Flux 0 or π in the extended Hubbard model on a chain with triangles and three sites per cell

Spin-½ electrons move on an infinite one-dimensional lattice with sites A, B and C in each cell. Each cell's bonds, with the far end's cell offset in brackets, are of three types:
  α: A–B, B–A(1)
  β: A–C
  γ: B–B(1)
Coordination numbers are 3 for A, 4 for B, and 1 for C.

  H = Σ_bonds [−t T_ij + V n_i n_j] + Σ_sites U d_i,

with T_ij = Σ_σ (c†_iσ c_jσ + h.c.), n_i = n_i↑ + n_i↓ and d_i = n_i↑ n_i↓. Here t = 1, V = 1.5 and U = 10. In a second model t has the opposite sign on A–B, in every cell. Which has the lower ground-state energy per site e, at n = 1/3, 2/3, 1, 4/3 and 5/3 electrons per site?

Bounds are rounded outwards (lower ones down, upper ones up). Gaps come from the printed numbers.

Only the product of signs around a ring matters. The mean diagonal element of the k-th power of the matrix −t_ij sums closed walks of k steps. For k = 2 to 5 it is 8/3, −2, 44/3 and −80/3 in the first model, and 8/3, 2, 44/3 and 80/3 in the second, so rings of three sites tell them apart.

Lower bounds come from Anderson's argument. In a symmetry-averaged state equivalent terms have equal means, so one cell of H − μ Σ n_i has the same mean as any cluster operator h with the same total coefficient for each type of term. That mean is at least the lowest level of h over all particle numbers. In the second model the symmetries may change signs of c, so within a type a hopping on a reversed bond counts with a minus sign. The coefficients are optimized on the sites B0 A1 B1 C1, and then on B0 A1 B1 C1 A2 B2 C2, there with T_ij and S_i·S_j allowed on further pairs (S_i the spin at i), in 2 s a point. Sites are named by position, so B1 is site B of cell 1. Upper bounds are from matrix-product states of bond dimension up to 56. The gap between the two is given relative to the energy that the upper bound gains over uncorrelated sites, filled at random so as to minimize just the on-site terms.

For the first model at n = 1, with sites numbered from 1 as listed, the coefficients on four sites, at μ = 7.654, round to
  h = −2(T_12 + T_23)/2 − T_24 − T_13 + 10 d_2 + 10(d_1 + d_3)/2 + 10 d_4 + 3(n_1 n_2 + n_2 n_3)/2 + 1.5 n_2 n_4 + 1.5 n_1 n_3 − 7.654 n_2 − 7.654(n_1 + n_3)/2 − 7.654 n_4.
With 0, 1, 2, … electrons the lowest levels are about 0.00, −8.93, −15.18, −18.714, −18.715, −15.21, −10.49, −3.78, 8.08. The proved minimum gives e ≥ [−18.7146 + 7.654 × 3]/3 ≥ 1.415.

For the second, the coefficients on four sites, at μ = 11.42, round to
  h = −T_12 + T_23 − T_24 − T_13 + 10 d_2 + 5 d_1 + 5 d_3 + 10 d_4 + 1.5 n_1 n_2 + 1.5 n_2 n_3 + 1.5 n_2 n_4 + 1.5 n_1 n_3 − 11.42 n_2 − 5.71 n_1 − 5.71 n_3 − 11.42 n_4.
The levels are about 0.00, −12.56, −22.15, −27.33, −29.919, −29.920, −28.49, −23.11, −14.52. The proved minimum gives e ≥ [−29.9202 + 11.42 × 3]/3 ≥ 1.446.

The table's other lower bounds, including all those on 7 sites, come from separate certificates that are not shown. Unless stated otherwise, what follows uses the better lower bound in each row.
n | model | lower bound, 4 sites | lower bound, 7 sites | upper bound | uncorrelated sites | gap
1/3 | first | −0.755 | −0.659 | −0.600 | 0.222 | 7.2%
1/3 | second | −0.504 | −0.483 | −0.468 | 0.222 | 2.2%
2/3 | first | −0.490 | −0.301 | −0.232 | 0.889 | 6.2%
2/3 | second | −0.188 | −0.130 | −0.110 | 0.889 | 2.0%
1 | first | 1.415 | 1.585 | 1.630 | 2.000 | 12%
1 | second | 1.446 | 1.603 | 1.642 | 2.000 | 11%
4/3 | first | 5.327 | 5.462 | 5.499 | 6.889 | 2.7%
4/3 | second | 5.298 | 5.444 | 5.495 | 6.889 | 3.7%
5/3 | first | 10.774 | 10.818 | 10.832 | 12.222 | 1.0%
5/3 | second | 10.444 | 10.619 | 10.699 | 12.222 | 5.3%

The second energy minus the first lies, at
  n = 1/3: between −0.483 + 0.600 = 0.117 and −0.468 + 0.659 = 0.191, so the first model is lower.
  n = 2/3: between −0.130 + 0.232 = 0.102 and −0.110 + 0.301 = 0.191, so the first model is lower.
  n = 1: between 1.603 − 1.630 = −0.027 and 1.642 − 1.585 = 0.057, so these bounds do not decide. The trial energies differ by 0.012.
  n = 4/3: between 5.444 − 5.499 = −0.055 and 5.495 − 5.462 = 0.033, so these bounds do not decide. The trial energies differ by −0.004.
  n = 5/3: between 10.619 − 10.832 = −0.213 and 10.699 − 10.818 = −0.119, so the second model is lower.
The 4-site bounds already decide n = 1/3, 2/3 and 5/3. By continuity the two energies cross between n = 2/3 and 5/3.